43 particles with the Coulomb repulsion 1/r in a periodic 2D cell

43 identical classical particles lie in a periodic cell of area 43, which is a √3 : 2 rectangle. They and their images interact by v(r) = 1/r, in a uniform neutralizing background. Enclose e₀, the least value of the energy per particle e.

Bounds, including those on the frustration, are rounded outwards (lower ones down, upper ones up) after allowing for numerical error, which can move even a round value. Gaps come from the printed bounds.

The edges are 6.102, 7.046, and the wave exp(2πik·x) with indices (n₁ n₂) has k² = q/148.956, where q = 4n₁² + 3n₂². Take Ewald's split v = s + w with s = erfc(√π r)/r, and let a hat denote the Fourier transform. Then e = b + ½ Σ s(r) + ½ Σ m ŵ(k). The first sum is over a particle's partners and images, averaged over particles, and the second over k ≠ 0, with m = |Σ exp(2πik·x)|²/1849. The constant is b = [−ŝ(0) − w(0)]/2 = −2. Both sums are nonnegative, so e₀ ≥ −2.0001.

A Bravais lattice fits if its reciprocal basis has integer indices with determinant ±43. The best found are:
basis | q | first three r (partners) | ½ Σ s | ½ Σ m ŵ | e, at most
(5 4) (2 −7) | 148, 163 | 0.997 (2), 1.046 (2), 1.224 (2) | 0.02266 | 0.02266 | −1.95468
(4 5) (3 −7) | 139, 183 | 0.966 (2), 1.108 (2), 1.182 (2) | 0.023533 | 0.023533 | −1.95293
(6 −1) (1 7) | 147, 151 | 0.993 (2), 1.007 (2), 1.4 (2) | 0.02495 | 0.02495 | −1.95010
(5 −3) (1 8) | 127, 196 | 0.923 (2), 1.147 (2), 1.213 (2) | 0.02784 | 0.02784 | −1.9443
The best of 304 numerical descents is lower by 0.00132. A particle's nearest partners average 0.28 at 0.96–0.97, 4.05 at 0.98–1.10, 0.74 at 1.12–1.14, 0.37 at 1.16–1.18, 0.093 at 1.19 and 0.093 at 1.21, and its verified energy gives e₀ ≤ −1.95600.

Following Delsarte and Yudin, move a function g(x) = Σ g_k cos(2πk·x)/43 from the first sum to the second. Both stay nonnegative if g lies below s summed over images and g_k ≥ −ŵ(k), and the bound rises by [g₀ − g(0)]/2. Linear programs find g, and Taylor bounds on boxes prove the inequality. Gaps are relative to the 0.0440 between b and the upper bound. Unused waves have g_k = 0, so their ½ Σ m ŵ is dropped, which is listed for the best trial on the same scale. The relaxed (dual) optimum can give an unused wave an impossible m ≤ −0.002, and the first with k² < 5.5 is named.
q up to | waves | lower bound | gap | dropped | violated | seconds
48 | 46 | −1.9962 | 91% | 50% | m(1 4) = −0.48 | 0.1
100 | 88 | −1.9843 | 64% | 49% | m(5 1) = −0.30 | 0.3
163 | 150 | −1.9801 | 55% | 26% | m(5 6) = −0.15 | 0.6
331 | 298 | −1.96047 | 10% | under 0.1% | m(3 10) = −0.17 | 0.5
499 | 454 | −1.95982 | 8.7% | under 0.1% | m(10 6) = −0.050 | 1.1
739 | 672 | −1.95978 | 8.6% | under 0.1% | m(9 12) = −0.034 | 1.9
So −1.95978 ≤ e₀ ≤ −1.95600.

Some waves of the best certificate, with m averaged over those related by symmetry (uncertified; 0 means zero within the solvers' tolerance):
indices | number | q | k | ŵ | ŵ + g_k | m, relaxed | m, trial
(0 1) | 2 | 3 | 0.142 | 5.09 | 5.12 | 0 | 8×10⁻⁷
(1 0) | 2 | 4 | 0.164 | 4.16 | 4.19 | 0 | 1×10⁻⁵
(1 1) | 4 | 7 | 0.217 | 2.71 | 2.73 | 0 | 5×10⁻⁶
(4 2) | 4 | 76 | 0.714 | 0.103 | 0.0783 | 0 | 0.0016
(4 5) | 4 | 139 | 0.966 | 0.0160 | 0.0021 | 0 | 0.050
(3 6) | 4 | 144 | 0.983 | 0.0140 | 0.0011 | 0 | 0.024
(6 0) | 2 | 144 | 0.983 | 0.0140 | 0 | 0.021 | 2×10⁻⁵
(0 7) | 2 | 147 | 0.993 | 0.0129 | 0.00037 | 0 | 0.39
(6 1) | 4 | 147 | 0.993 | 0.0129 | 1.5×10⁻⁵ | 0 | 0.0001
(5 4) | 4 | 148 | 0.997 | 0.0125 | 0.00075 | 0 | 0.012
(1 7) | 4 | 151 | 1.007 | 0.0115 | 0 | 0.084 | 0.050
(6 2) | 4 | 156 | 1.023 | 0.0101 | 0 | 0.12 | 0.0071
(2 7) | 4 | 163 | 1.046 | 0.00835 | 0 | 0.17 | 0.014
(6 3) | 4 | 171 | 1.071 | 0.00676 | 0 | 0.31 | 0.47
(4 6) | 4 | 172 | 1.075 | 0.00658 | 0 | 0.18 | 0.012
(5 5) | 4 | 175 | 1.084 | 0.00608 | 0 | 0.27 | 0.15
(3 7) | 4 | 183 | 1.108 | 0.00493 | 0 | 0.087 | 0.0001
(0 8) | 2 | 192 | 1.135 | 0.00390 | 0 | 0.16 | 0.043
(6 4) | 4 | 192 | 1.135 | 0.00390 | 0.00018 | 0 | 0.22
(1 8) | 4 | 196 | 1.147 | 0.00352 | 0 | 0.10 | 0.15
(7 0) | 2 | 196 | 1.147 | 0.00352 | 0 | 0.13 | 3×10⁻⁶
Over all waves, and from unrounded values, the trial's ½ Σ (ŵ + g_k) m is 51% of the gap, with 7% from (4 2), and its pairs' s − g is the rest.

The infinite triangular crystal has e = −1.960516. This cell provably frustrates it, by between 0.00073 and 0.0046 per particle.